Nucleation of superconductivity at a surface in a stepped magnetic field

The linearized Ginzburg–Landau operator H = −∂²/∂x² + (−i∂/∂y − A(x))² acts in the continuum half-plane, with ∂ψ/∂x = ½ψ at x = 0. The field B = A′ is 0 for 0 < x < 1.5 and 1 for x > 1.5, and A(0) = 0. Enclose E, the bottom of the spectrum.

Bounds are rounded outwards (lower ones down, upper ones up), and the least values of G and the parabolas' minima are rounded down. Gaps come from the printed numbers.

Here A = 0 and x − 1.5 in turn. For ψ = e^(iky)f(x), the potential for f is (A − k)², with lowest level E(k).

From above, take f = 21 + 8x − 4x² on 0 < x < 3.5, and 0 elsewhere.
x | ∫f² | ∫f′² | ∫Af² | ∫A²f²
0 to 1.5 | 4329/5 | 24 | 0 | 0
1.5 to 3.5 | 7936/15 | 992/3 | 4672/15 | 28928/105
The best k is ⟨A⟩ ≈ 0.2233, with energy 0.2543 + 0.1975 − 0.0499 + 0.1581 (the last from the boundary), so E ≤ 0.560.

At k = 0.2, for any continuous F, expanding ∫(f′ + Ff)² ≥ 0 bounds E(k) by the least of G = F′ − F² + (A − 0.2)².
x | F | G | least
0 to 0.25 | −0.5 + 0.68x | 0.47 + 0.68x − 0.4624x² | 0.470
0.25 to 0.5 | −0.46 + 0.52x | 0.3484 + 0.4784x − 0.2704x² | 0.451
0.5 to 0.75 | −0.44 + 0.48x | 0.3264 + 0.4224x − 0.2304x² | 0.480
0.75 to 1 | −0.41 + 0.44x | 0.3119 + 0.3608x − 0.1936x² | 0.473
1 to 1.25 | −0.41 + 0.44x | 0.3119 + 0.3608x − 0.1936x² | 0.460
1.25 to 1.5 | −0.46 + 0.48x | 0.3084 + 0.4416x − 0.2304x² | 0.452
1.5 to 1.75 | −0.7 + 0.64x | 3.04 − 2.504x + 0.5904x² | 0.466
1.75 to 2 | −0.84 + 0.72x | 2.9044 − 2.1904x + 0.4816x² | 0.450
2 to 2.25 | −1 + 0.8x | 2.69 − 1.8x + 0.36x² | 0.462
2.25 to 2.5 | −1.09 + 0.84x | 2.5419 − 1.5688x + 0.2944x² | 0.459
above 2.5 | −1.24 + 0.9x | 2.2524 − 1.168x + 0.19x² | 0.457
The boundary term has the right sign, as F(0) = −0.5 ≥ −0.5, so E(0.2) ≥ 0.450, against an uncertified estimate of 0.496.

Outside −2.5 ≤ k ≤ 2.5, |A − k| ≥ 2.5 for 0 ≤ x ≤ 1.5. Any zero of A − k then has 2.5 magnetic lengths of uniform field on each side. Cut out with Neumann ends, that oscillator starts above 0.98|B|, and the potential is higher everywhere else, so E(k) ≥ 0.98. In between, E(k) − k² is a minimum of functions linear in k, so it's concave and lies above its chords. Fine step potentials bound E(k) at each node:
k | E(k) ≥ | parabola below E back to the last node (rounded) | its minimum
−2.5 | 7.065 | – | –
0.1 | 0.499 | k² − 0.1254k + 0.5015 | 0.497 at 0.06
0.19 | 0.495 | k² − 0.3344k + 0.5224 | 0.494 at 0.167
0.4 | 0.532 | k² − 0.4138k + 0.5375 | 0.494 at 0.21
1 | 0.832 | k² − 0.9000k + 0.7320 | 0.529 at 0.45
1.7 | 0.987 | k² − 2.4786k + 2.3106 | 0.774 at 1.24
2.5 | 0.999 | k² − 4.1850k + 5.2115 | 0.832 at 2.09
The weakest stretch, 0.1 to 0.19, gives E ≥ 0.494.

Finite elements at k = 0.172 give E ≤ 0.495229. Adding nodes where the bound is weakest, with each E(k) bounded to five places:
nodes | weakest k | lower | gap/max abs(B) | seconds
2 | 0.61 | −2.6 | 3.1 | 0.4
4 | 1.69 | 0.35 | 0.15 | 0.7
7 | 0.17 | 0.49487 | 3.6e-4 | 1
9 | 0.21 | 0.495190 | 3.9e-5 | 1
With 9 nodes, the parabolas stay above the unrounded upper bound outside [0.16, 0.4], so any minimizing k lies there.

At k = 0.172, ⟨x⟩ ≈ 1.18, ⟨(A − k)²⟩ ≈ 0.120 and E″ ≈ 1.5, and the regions hold 0.6791 and 0.3209 of the state (uncertified). The band dips at least 0.504 below the bulk Landau level 1.